Weighted clusters for the spin-1/2 XXZ model on the stacked trellis lattice, J = (−1, −1, −1, −1), Δ = −4

Spins 1/2 sit on the infinite stacked trellis lattice (identical layers directly above each other). Its 3D cell has two sites (A1, A2), and A1(1,0,0) is A1 shifted by (1,0,0) cells. Each cell's seven bonds form four symmetry classes:
class 1, J₁ = −1: A1–A1(1,0,0), A2–A2(1,0,0) (in a layer, making chains)
class 2, J₂ = −1: A1–A2, A1–A2(1,0,0) (in a layer, making chains)
class 3, J₃ = −1: A1–A2(0,1,0) (in a layer, making dimers)
class 4, J₄ = −1: A1–A1(0,0,1), A2–A2(0,0,1) (between layers, making chains)
H = Σ J (SˣᵢSˣⱼ + SʸᵢSʸⱼ + Δ SᶻᵢSᶻⱼ) counts each bond once, with Δ = −4 and ħ = 1. Bound the ground-state energy per site, e.

Bounds are rounded outwards (lower ones down, upper ones up). Gaps and percentages come from the printed numbers.

Let t₁, t₂, t₃, t₄ be the means of ⟨SˣSˣ + SʸSʸ⟩ over each class and z₁, z₂, z₃, z₄ those of ⟨SᶻSᶻ⟩ over each class. Then e = −t₁ − t₂ − 0.5 t₃ − t₄ + 4z₁ + 4z₂ + 2z₃ + 4z₄. One bond splits by its total Sᶻ, with levels −1.5, −0.5, 1. Term by term, e ≥ −(7/2) × 1.5 = −5.2500.

Any state bounds e from above. These repeat a unit along the given cell vectors, perhaps with commuting or disjoint gates on top, so that interval arithmetic can evaluate them on the infinite lattice.
optimized unit | repeated by | e ≤
four unentangled spins | (1,0,1) (1,0,−1) (0,1,0) | −2.5 + 10⁻⁶
four spins with 14 commuting gates exp(−iθSᶻSᶻ), one a bond, in local axes | (1,0,1) (1,0,−1) (0,1,0) | −2.5472
one 16-site cluster | (3,−1,0) (1,1,0) (0,0,2) | −2.5281
one 16-site cluster joined by four 4-site gates | (3,−1,0) (1,1,0) (0,0,2) | −2.5437

For Anderson's cluster bound, spread one cell's total couplings, −2 for t₁, −2 for t₂, −1 for t₃, −2 for t₄, 8 for z₁, 8 for z₂, 4 for z₃ and 8 for z₄, over the matching terms in a cluster, to make an operator W. Averaged over its symmetry copies, ⟨W⟩ = 2e in the ground state, so e ≥ λ/2 for its lowest eigenvalue λ. The weights can be tuned, and other terms added with weights that cancel over equivalent places, since neither changes that average. These are five of 38 clusters tried with tuned weights, each the best trade-off of bound and simplicity in its size range, except IV, picked as a weaker contrast:
I, A1 with its seven neighbours: A1, A2(0,1,0), A2, A2(1,0,0), A1(1,0,0), A1(−1,0,0), A1(0,0,1), A1(0,0,−1)
II, A1 with its seven neighbours and two further sites: A1, A2(0,1,0), A2, A2(1,0,0), A1(1,0,0), A1(−1,0,0), A1(0,0,1), A1(0,0,−1), A2(0,1,1), A2(0,1,−1)
III, A1 with its seven neighbours and four further sites: A1, A2(0,1,0), A2, A2(1,0,0), A1(1,0,0), A1(−1,0,0), A1(0,0,1), A1(0,0,−1), A2(1,1,0), A2(−1,1,0), A2(0,1,1), A2(0,1,−1)
IV, a square with six of its 18 neighbours and two further sites: A1, A1(1,0,0), A1(1,0,1), A1(0,0,1), A2(1,0,0), A2(1,0,1), A2(0,1,0), A2(1,1,0), A2(0,1,1), A2(1,1,1), A1(0,1,0), A1(0,1,1)
V, a class-3 bond with its twelve neighbours: A1, A2(0,1,0), A1(1,0,0), A1(−1,0,0), A2(1,1,0), A2(−1,1,0), A2, A1(0,1,0), A2(1,0,0), A1(−1,1,0), A1(0,0,1), A1(0,0,−1), A2(0,1,1), A2(0,1,−1)

The table has certified lower bounds on e, with the number of free weights in brackets. The gap is from a row's best bound to the best trial state's energy, relative to that energy's magnitude, 2.5472.
cluster | sites | bonds by class | equal weights | tuned weights | added pair terms | added four-site terms | gap | seconds
I | 8 | 3+4+1+2 | −2.7637 | −2.5956 (4) | none free | −2.5951 (6) | 1.9% | 0.6
II | 10 | 3+4+3+4 | −2.7875 | −2.5835 (8) | −2.5634 (12) | not run | 0.64% | 1
III | 12 | 5+4+5+4 | −2.7298 | −2.5659 (12) | −2.5579 (26) | not run | 0.42% | 6
IV | 12 | 4+8+4+6 | −2.7785 | −2.6297 (2) | none free | not run | 3.2% | 2
V | 14 | 6+8+5+4 | −2.7627 | −2.5573 (8) | −2.5568 (10) | not run | 0.38% | 11
On V, tuned weights close 95% of the gap from −2.7627 and added pair terms 0.23%. The 10 sites of II beat the 12 of IV by 0.0663.

Number the sites of V from 1 to 14. Each row's terms share its weight evenly.
for | terms | equal weight | mean in a ground state of that W | tuned weight
t₁ | 1–3, 1–4, 2–5, 2–6 | −4/3 | 0.053 | −2.04
t₁ | 7–9, 8–10 | −2/3 | 0.489 | 0.04
t₂ | 1–7, 1–9, 2–8, 2–10 | −1 | 0.042 | −2.04
t₂ | 3–9, 4–7, 5–8, 6–10 | −1 | 0.052 | 0.04
t₃ | 1–2 | −0.2 | 0.017 | −0.54
t₃ | 3–5, 4–6 | −0.4 | 0.111 | −0.18
t₃ | 11–13, 12–14 | −0.4 | 0.055 | −0.28
t₄ | 1–11, 1–12, 2–13, 2–14 | −2 | 0.080 | −2
z₁ | 1–3, 1–4, 2–5, 2–6 | 16/3 | −0.230 | 7.64
z₁ | 7–9, 8–10 | 8/3 | −0.244 | 0.36
z₂ | 1–7, 1–9, 2–8, 2–10 | 4 | −0.003 | 3.86
z₂ | 3–9, 4–7, 5–8, 6–10 | 4 | −0.007 | 4.14
z₃ | 1–2 | 0.8 | −0.229 | 9.03
z₃ | 3–5, 4–6 | 1.6 | −0.242 | −1.52
z₃ | 11–13, 12–14 | 1.6 | −0.243 | −3.51
z₄ | 1–11, 1–12, 2–13, 2–14 | 8 | −0.241 | 8
Equal weights let t₁ be 0.053 on 1–3 but 0.489 on the equivalent 7–9. Tuning gives these two terms the weights −0.51 and 0.020, and both means become 0.040 in a mixture of the tuned W's lowest states. For total Sᶻ = 0, 1, 2, 3, 4, W's lowest levels are −5.1152, −5.0930, −5.0907, −4.9918, −4.7718, and no other sector goes below the least of them. With these rounded weights, interval Cholesky factorization proves W ≥ −5.1153, so e ≥ −2.5577. The table's −2.5573 comes from a separate certificate, with the weights tuned to seven decimals.

The best lower bound is the table's entry for V with added pair terms, whose certificate isn't printed. So −2.5568 ≤ e ≤ −2.5472, which is 0.0472 to 0.0568 below the unentangled state's −2.5. Diagonalizing 16 sites with periods (2,0,−2) (1,1,1) (1,−1,1) gives an uncertified −2.5500.
uncertified mean | optimum of cluster V | best trial state | difference × coefficient in e
t₁ | 0.0395 | 0.0314 | 0.0081
t₂ | 0.0232 | 0.0172 | 0.0060
t₃ | 0.0372 | 0.0305 | 0.0034
t₄ | 0.0419 | 0.0305 | 0.0114
z₁ | −0.2422 | −0.2451 | −0.0116
z₂ | −0.0023 | −0.0005 | 0.0072
z₃ | −0.2424 | −0.2451 | −0.0054
z₄ | −0.2427 | −0.2451 | −0.0096
The last column adds up to 0.0095, which differs from cluster V's gap of 0.0096 owing to rounding.

Retuning cluster III, without added terms, at other values of Δ gives these bounds, beside some of its uncertified means:
Δ | e ≥ | z₁ | z₂ | z₃ | z₄
−7 | −4.4104 | −0.25 | −0.001 | −0.25 | −0.25
−6 | −3.7918 | −0.25 | −0.001 | −0.25 | −0.25
−5 | −3.1760 | −0.24 | −0.002 | −0.24 | −0.24
−3 | −1.9691 | −0.23 | −0.01 | −0.23 | −0.23
−2 | −1.4205 | −0.19 | −0.02 | −0.19 | −0.19
0 | −0.9791 | −0.03 | −0.04 | −0.03 | −0.03
Used as a trial state at another Δ, the original ground state has energy e + (−z₁ − z₂ − 0.5 z₃ − z₄)(Δ + 4), which can't be below that row's bound. Since e ≤ −2.5472, Δ = −3 gives z₁ + z₂ + 0.5 z₃ + z₄ ≤ (−1.9691 + 2.5472)/(−1) ≤ −0.578 and Δ = −7 gives z₁ + z₂ + 0.5 z₃ + z₄ ≥ (−4.4104 + 2.5472)/3 ≥ −0.622.